A donor in a prolate valley

The masses along x, y and z are 1, 1 and 2. In effective atomic units H = ½p_x² + ½p_y² + 0.25p_z² − 1/r. Enclose E, the lowest level with L_z = m = 1 and odd parity under z → −z, in the 3D continuum.

Bounds are rounded outwards (lower ones down, upper ones up). Gaps and percentages come from the printed numbers.

Lowering every inverse mass to 0.5 leaves a Coulomb level with n = 3, so E ≥ −1/(2·0.5·3²) ≥ −0.11112. The kinetic energy contains 0.25(p_x² + p_y² + p_z²) and 0.25(p_x² + p_y²). Each can take part of the charge, as a Coulomb problem in 3 and 2 dimensions with n ≥ 3 and 3/2. Shares in the ratio 4.5 : 1.125 give E ≥ −1/11.25 ≥ −0.08889. From above, the trial function r² e^(−λr) with nℓ = 3d has ⟨H⟩ = (11/28)λ² − (1/3)λ, and λ = 0.42 gives E ≤ −0.0707.

To prove E ≥ ε, show that H − ε has no negative eigenvalue. For a share t of the kinetic energy, write H − ε = [t(p² + λ²)/2 − 1/r] + W. The bracket is diagonal in the Sturmians, which are Coulomb functions with the common exponent λ and ⟨1/r⟩ = 1. Its entries are tλn − 1, with n = radial nodes + ℓ + 1, so only the first few are negative. W is a sum of squares ‖Xψ‖². Projecting each Xψ on a few Sturmians can only lower it, and leaves a finite matrix (Bazley–Fox).

Take t = 0.5, λ = 0.55 and ε = −0.07563, so that W = 0.25(p_x² + p_y²) + 0.000005. Drop the last term, which is positive. Let c₁ to c₉ be ψ's coefficients on (nℓ) = 3d, 4d, 5d, 5g, 6d, 6g, 7d, 7g, 7i. The bracket is nonnegative on all others, and on these it gives
  −0.175c₁² + 0.1c₂² + 0.375c₃² + 0.375c₄² + 0.65c₅² + 0.65c₆² + 0.925c₇² + 0.925c₈² + 0.925c₉².
Projected on n ≤ 6, the term in p_x² + p_y² adds
  0.2344(c₁ + 0.3927c₂ − 0.04160c₃ + 0.5225c₄ − 0.08151c₅ + 0.1983c₆ − 0.04076c₇ + 0.07750c₈)²
  + 0.2645(c₂ + 0.4498c₃ − 0.03060c₄ − 0.2076c₅ + 0.5049c₆ − 0.1038c₇ + 0.1974c₈)²
  + 0.2645(c₃ − (√6/36)c₄ + (5√6/46)c₅ − (√15/138)c₆ − (13√6/138)c₇ + 0.4388c₈)²
  + 0.2737(c₄ + (6√10/215)c₆ − 0.09721c₈ + 0.6679c₉)²
  + 0.1537(c₅ − (√10/30)c₆ + (2/3)c₇ − (√55/30)c₈)²
  + 0.08953(c₆ + (√22/11)c₈ − (√770/154)c₉)²
  + 0.06875(c₇)²
  + 0.06875(c₈)²
  + 0.06875(c₉)².
The sum has the diagonal 0.0594, 0.401, 0.693, 0.714, 0.835, 0.820, 1.08, 1.08, 1.12. Eliminating c₉ down to c₁ gives the pivots 1.12, 1.08, 1.08, 0.816, 0.825, 0.681, 0.665, 0.349, 0.018. With no negative pivots, E ≥ −0.07563.

Now every square is projected on n ≤ N + 1 and ℓ ≤ max ℓ + 1. The upper bound is Rayleigh–Ritz's on n ≤ N, with its own λ, and both are checked in interval arithmetic.
N | max ℓ | functions | λ | t | lower | upper | gap/binding | seconds, given λ
3 | 2 | 1 | 0.55 | 0.49 | −0.0744 | −0.0704 | 0.055 | 0.07
4 | 3 | 2 | 0.55 | 0.49 | −0.0743 | −0.0707 | 0.049 | 0.07
5 | 4 | 4 | 0.6 | 0.4 | −0.07319 | −0.07294 | 0.0034 | 0.07
7 | 6 | 9 | 0.6 | 0.4 | −0.073095 | −0.0730738 | 2.9e-4 | 0.07
9 | 8 | 16 | 0.8 | 0.22 | −0.0730823 | −0.07307964 | 3.6e-5 | 0.09
12 | 11 | 30 | 0.8 | 0.22 | −0.07308048 | −0.073080256 | 3.1e-6 | 0.07
16 | 12 | 54 | 1 | 0.14 | −0.073080354 | −0.073080338 | 2.2e-7 | 0.09
The binding energy obeys 0.073080338 ≤ −E ≤ 0.073080354, and relative gaps use its lower end. The earlier lower bounds fall short of the best upper one by 52% (heaviest mass), 22% (split charge) and 3.5% (the worked projection).

At N = 9 and ε = −0.0730823, W = 0.39(p_x² + p_y²) + 0.14p_z² + 0.0026823. Without the term in p_x² + p_y², the bound is −0.173; without p_z², the bound is −0.096.

Keeping only the lowest angular momenta, at N = 9 and the same λ, with t searched afresh:
max ℓ | its weight in ψ at N = 16 (uncertified) | lower | upper
2 | 0.9650 | −0.0763 | −0.0707
4 | 0.0341 | −0.073158 | −0.072981
6 | 8.7e-4 | −0.0730841 | −0.0730768

The best Ritz function's moments (uncertified), with the first trial's in brackets, are ⟨1/r⟩ ≈ 0.146 (0.140), ⟨x² + y²⟩ ≈ 49.5 (45.4), ⟨z²⟩ ≈ 23.9 (34.0), ⟨p_x² + p_y²⟩ ≈ 0.0931 (0.101) and ⟨p_z²⟩ ≈ 0.106 (0.0756).

Varying the mass along z:
mass along z | binding at least | at most
0.6 | 0.044069 | 0.044071
1.4 | 0.063825 | 0.063827
2 | 0.073080 | 0.073081
2.8 | 0.082154 | 0.082155

The sector's lowest level of H + gp_z² is concave in g, and its slope is the mean ⟨p_z²⟩. So the chords between lower bounds at ±g and E ≤ −0.073080338 enclose that mean.
g | lower at g | lower at −g | mean ≥ | ≤
0.07 | −0.066626865 | −0.081936693 | 0.092 | 0.127
0.007 | −0.072348707 | −0.073835111 | 0.1045 | 0.1079
0.0008 | −0.072995592 | −0.073165418 | 0.10593 | 0.10635